When does a star of 3 + 30 + 1 relativistic bosons with masses 1, 2 and 3 collapse?

In the 3D continuum, H = Σ √(pᵢ² + mᵢ²) − GΣ mᵢmⱼ/rᵢⱼ, with ħ = c = 1. The bosons are 3 of mass 1 (A), 30 of mass 2 (B) and 1 of mass 3 (C). Bound G*, the coupling beyond which H has no lower bound.

Final and intermediate bounds are rounded outwards (lower ones down, upper ones up), with each t rounded up. Gaps come from the printed bounds.

1. Sharing out the pairs. By Kato's inequality, √(p² + m²) ≥ |p| ≥ 2/(πr) about any point. Split each pair's attraction between its two ends, and call a particle's total its load. Then H ≥ 0 if G times every load is at most 2/π. In units of G, the strengths total 3 for AA, 1740 for BB, 180 for AB, 9 for AC and 180 for BC.
Split evenly, each A carries (3 + 0.5·180 + 0.5·9)/3 = 32.5, B carries (1740 + 0.5·180 + 0.5·180)/30 = 64 and C carries (0.5·9 + 0.5·180) = 94.5. So G* ≥ 2/(π·94.5) ≥ 0.00673.
If A takes 0.97 of AB, A takes all of AC and B takes 0.65 of BC, each A carries (3 + 0.97·180 + 9)/3 = 62.2, B carries (1740 + 0.03·180 + 0.65·180)/30 = 62.08 and C carries (0.35·180) = 63. So G* ≥ 2/(π·63) ≥ 0.01010.

2. A collapsing state. √(p² + m²) ≤ |p| + m, and e^(−ar) has ⟨|p|⟩ = 8a/(3π). Clouds from e^(−ar) and e^(−br) have ⟨1/r₁₂⟩ = ab(a² + 3ab + b²)/(a + b)³, which is 5a/8 at a = b. Put A in e^(−λr), B in e^(−2λr) and C in e^(−3λr). The kinetic energy is at most the rest mass plus 528λ/(3π). The attraction is Gλ times 3·5·1/8 + 1740·5·2/8 + 180·2·(1² + 3·2 + 2²)/3³ + 9·3·(1² + 3·3 + 3²)/4³ + 180·2·3·(2² + 3·2·3 + 3²)/5³ ≥ 2599.3. If that wins, ⟨H⟩ → −∞ as λ grows, so G* ≤ 528/(3π·2599.3) ≤ 0.02156.

Result: 0.01010 ≤ G* ≤ 0.02156. Relative to the upper bound, 0.02156, the gaps are 68.8% (even split) and 53.2% (tuned split).

Below collapse, use √(p² + m²) ≥ t|p| + m√(1 − t²) with t ≥ πG·load/2, so that t|p| cancels each load. From above, ⟨√(p² + m²)⟩ ≤ √(⟨p²⟩ + m²). At G = 0.007, t = 0.684, 0.683, 0.693 puts the lowest energy above 3·√(1 − 0.684²) + 60·√(1 − 0.683²) + 3·√(1 − 0.693²) ≥ 48.17. Step 2's state at λ = 0.29 puts it below 3·√(0.29² + 1²) + 30·√(0.58² + 2²) + √(0.87² + 3²) − 0.007·0.29·2599.3 ≤ 63.45, against the rest mass 66.

Second case. The bosons are 3 of mass 1 (A), 30 of mass 6 (B) and 1 of mass 10 (C).

1. Sharing out the pairs. In units of G, the strengths total 3 for AA, 15660 for BB, 540 for AB, 30 for AC and 1800 for BC.
Split evenly, each A carries (3 + 0.5·540 + 0.5·30)/3 = 96, B carries (15660 + 0.5·540 + 0.5·1800)/30 = 561 and C carries (0.5·30 + 0.5·1800) = 915. So G* ≥ 2/(π·915) ≥ 0.000695.
If A takes all of AB, A takes all of AC and B takes 0.69 of BC, each A carries (3 + 540 + 30)/3 = 191, B carries (15660 + 0.69·1800)/30 = 563.4 and C carries (0.31·1800) = 558. So G* ≥ 2/(π·563.4) ≥ 0.001129.

2. A collapsing state. Put A in a state so wide that only its rest mass counts, B in e^(−2λr) and C in e^(−3λr). The kinetic energy is at most the rest mass plus 504λ/(3π). The attraction is Gλ times 15660·5·2/8 + 1800·2·3·(2² + 3·2·3 + 3²)/5³ ≥ 22253. If that wins, ⟨H⟩ → −∞ as λ grows, so G* ≤ 504/(3π·22253) ≤ 0.002404.

Result: 0.001129 ≤ G* ≤ 0.002404. Relative to the upper bound, 0.002404, the gaps are 71.1% (even split) and 53.0% (tuned split).

At G = 0.0008, t = 0.241, 0.708, 0.702 puts the lowest energy above 3·√(1 − 0.241²) + 180·√(1 − 0.708²) + 10·√(1 − 0.702²) ≥ 137.15. Step 2's state at λ = 0.89 puts it below 3 + 30·√(1.78² + 6²) + √(2.67² + 10²) − 0.0008·0.89·22253 ≤ 185.27, against the rest mass 193.

Third case. The bosons are 3 of mass 2 (A), 30 of mass 3 (B) and 1 of mass 6 (C).

1. Sharing out the pairs. In units of G, the strengths total 12 for AA, 3915 for BB, 540 for AB, 36 for AC and 540 for BC.
Split evenly, each A carries (12 + 0.5·540 + 0.5·36)/3 = 100, B carries (3915 + 0.5·540 + 0.5·540)/30 = 148.5 and C carries (0.5·36 + 0.5·540) = 288. So G* ≥ 2/(π·288) ≥ 0.002210.
If A takes 0.74 of AB, A takes all of AC and B takes 0.73 of BC, each A carries (12 + 0.74·540 + 36)/3 = 149.2, B carries (3915 + 0.26·540 + 0.73·540)/30 ≤ 148.4 and C carries (0.27·540) = 145.8. So G* ≥ 2/(π·149.2) ≥ 0.004266.

2. A collapsing state. Put A in e^(−2λr), B in e^(−3λr) and C in e^(−5λr). The kinetic energy is at most the rest mass plus 808λ/(3π). The attraction is Gλ times 12·5·2/8 + 3915·5·3/8 + 540·2·3·(2² + 3·2·3 + 3²)/5³ + 36·2·5·(2² + 3·2·5 + 5²)/7³ + 540·3·5·(3² + 3·3·5 + 5²)/8³ ≥ 9470.8. If that wins, ⟨H⟩ → −∞ as λ grows, so G* ≤ 808/(3π·9470.8) ≤ 0.009053.

Result: 0.004266 ≤ G* ≤ 0.009053. Relative to the upper bound, 0.009053, the gaps are 75.6% (even split) and 52.9% (tuned split).

At G = 0.003, t = 0.704, 0.700, 0.688 puts the lowest energy above 6·√(1 − 0.704²) + 90·√(1 − 0.700²) + 6·√(1 − 0.688²) ≥ 72.88. Step 2's state at λ = 0.3 puts it below 3·√(0.6² + 2²) + 30·√(0.9² + 3²) + √(1.5² + 6²) − 0.003·0.3·9470.8 ≤ 97.89, against the rest mass 102.